Heat-bath dynamics of a solid-on-solid interface between two walls

Each site of an infinite chain has a height from 0 to 4. There may be no step of size 2, no step of size 3 and no step of size 4. A configuration's weight has a factor 1/2 for each step of size 1 and 4 for each site of height 0. At rate 1 each site is redrawn given all the others. Bound the generator's gap Δ in equilibrium.

All bounds are rounded outwards (lower ones down, upper ones up).

Minus the generator is H = Σhᵢ, with projectors hᵢ = 1 − (conditional average over site i). In each context, with a dot for that site, the odds of 0:1:2:3:4 are
16:1:0:0:0 in 0·0
4:1:0:0:0 in 0·1 1·0
4:4:1:0:0 in 1·1
0:1:1:0:0 in 1·2 2·1
0:1:4:1:0 in 2·2
0:0:1:1:0 in 2·3 3·2
0:0:1:4:1 in 3·3
0:0:0:1:1 in 3·4 4·3
0:0:0:1:4 in 4·4
Elsewhere its value is forced.
The moves connect all fillings of 4 or more sites, so only constants are invariant.

H² is H plus anticommutators, and only nearby ones can be negative. They obey {hᵢ,hⱼ} ≥ −c(hᵢ + hⱼ), with c the largest canonical correlation below 1 between the two sites, given the rest. The leading cases, one for each nonzero value:
context | joint weights | c²
0··0 | [[64,4,0,0,0], [4,1,0,0,0], [0,0,0,0,0], [0,0,0,0,0], [0,0,0,0,0]] | 48²/(68·5·68·5) = 0.0199
0··1 | [[64,16,0,0,0], [4,4,1,0,0], [0,0,0,0,0], [0,0,0,0,0], [0,0,0,0,0]] | 0.139
0··2 | [[0,4,0,0,0], [0,1,1,0,0], [0,0,0,0,0], [0,0,0,0,0], [0,0,0,0,0]] | 4²/(4·2·5·1) = 2/5
1··1 | [[16,4,0,0,0], [4,4,1,0,0], [0,1,1,0,0], [0,0,0,0,0], [0,0,0,0,0]] | 8100x² − 3049x + 64 = 0, x = 0.354
1··2 | [[0,4,0,0,0], [0,4,4,0,0], [0,1,4,1,0], [0,0,0,0,0], [0,0,0,0,0]] | 108x² − 47x + 2 = 0, x = 0.387
1··3 | [[0,0,0,0,0], [0,0,1,0,0], [0,0,1,1,0], [0,0,0,0,0], [0,0,0,0,0]] | 1²/(1·2·2·1) = 1/4
3··4 | [[0,0,0,0,0], [0,0,0,0,0], [0,0,0,1,0], [0,0,0,4,4], [0,0,0,1,4]] | 11/60
4··4 | [[0,0,0,0,0], [0,0,0,0,0], [0,0,0,0,0], [0,0,0,1,1], [0,0,0,1,4]] | 3²/(2·5·2·5) = 9/100
So c ≤ 0.633: H² ≥ (1 − 2c)H has coefficient −0.266 and fails.

The transfer matrix on 0, 1, 2, 3, 4 is [[8,1,0,0,0], [4,2,1,0,0], [0,1,2,1,0], [0,0,1,2,1], [0,0,0,1,2]]/2. From 16x⁵ − 128x⁴ + 324x³ − 328x² + 125x − 12 = 0 its top eigenvalue is 4.309, with left vector (1, 0.1547, 0.02393, 0.003700, 0.0005590) and right (1, 0.6188, 0.09573, 0.01480, 0.002236). Unrounded, these give P(00) = 0.845, P(01) = 0.0654, P(10) = 0.0654, P(11) = 0.0202, P(12) = 0.00156, P(21) = 0.00156, P(22) = 0.000484, P(23) = 0.0000374, P(32) = 0.0000374, P(33) = 0.0000116, P(34) = 8.74×10⁻⁷, P(43) = 8.74×10⁻⁷, P(44) = 2.64×10⁻⁷, which add up to 1 before rounding.

Upper bounds. A test function Σₓe^(ikx)uₓ gives Δ ≤ f/S, its Dirichlet form over its variance, per site. Below, [w] is 1 where the string w occurs and 0 elsewhere. For u = [3] at k = 0, f sums probability × rate × |change|² over one direction of each move that contributes: 2(3→1)2 0.0000281 × 1/6 × 1; 2(3→2)2 0.0000281 × 2/3 × 1; 2(3→2)3 8.68×10⁻⁶ × 1/2 × 1; 3(3→2)2 8.68×10⁻⁶ × 1/2 × 1; 3(3→2)3 2.69×10⁻⁶ × 1/6 × 1; 3(4→3)3 6.71×10⁻⁷ × 2/3 × 1; 3(4→3)4 2.03×10⁻⁷ × 1/2 × 1; 4(4→3)3 2.03×10⁻⁷ × 1/2 × 1; 4(4→3)4 6.13×10⁻⁸ × 1/5 × 1. S is the Fourier sum of the covariances at all distances, and both come from unrounded values. The best few distinct bounds from each length of string, with k the best multiple of π/2 or π/3 for each u:
u | mean | covariance at distance 0, 1, … | k | S | f | Δ ≤
[2] | 0.00209 | 0.00208, 0.000480, 0.000164 | 0 | 0.003568 | 0.001453 | 0.408
[3] | 0.0000499 | 0.0000499, 0.0000116, 4.03×10⁻⁶ | 0 | 0.0000863 | 0.0000332 | 0.385
[4] | 1.14×10⁻⁶ | 1.14×10⁻⁶, 2.64×10⁻⁷, 7.66×10⁻⁸ | 0 | 1.897×10⁻⁶ | 7.746×10⁻⁷ | 0.409
[2] − [4] | 0.00209 | 0.00208, 0.000480, 0.000163 | 0 | 0.00356 | 0.00145 | 0.408
[23] | 0.0000374 | 0.0000374, −1.40×10⁻⁹, 5.02×10⁻⁷ | 0 | 0.00003924 | 0.00002396 | 0.611
[44] | 2.64×10⁻⁷ | 2.64×10⁻⁷, 6.13×10⁻⁸, 1.42×10⁻⁸ | 0 | 4.2766×10⁻⁷ | 2.5192×10⁻⁷ | 0.590
Optimizing u on 2, 3, 4 sites (8, 22, 60 parameters, 0.03 s) gives Δ ≤ 0.203, 0.151, 0.126 at k = 0.

Lower bounds. Let εₘ be the least nonzero level of m consecutive terms with the worst fixed boundary. Terms more than 1 apart commute, so their products are ≥ 0, and ‖h‖ ≤ 1. Squaring the block and adding its translates, as Knabe did, then gives Δ ≥ (mεₘ − 1)/(m − 1), which no length below makes positive. A semidefinite program also looks for a γ for which H² − γH splits into positive m-term pieces and positive distant products, so Δ ≥ γ.
m | largest matrix | εₘ ≥ | that boundary | unknowns in the program | γ | seconds
2 | 7 | 0.3675 | 0…2 | 19 | fails (≈ −0.22) | 0.04
3 | 19 | 0.1661 | 1…2 | 193 | fails (≈ −0.13) | 0.1
4 | 51 | 0.1008 | 2…2 | 1551 | fails (≈ −0.071) | 1
5 | 139 | 0.0536 | 2…2 | – | not run | 0.08

So Δ ≤ 0.126, and none of these lower bounds is positive.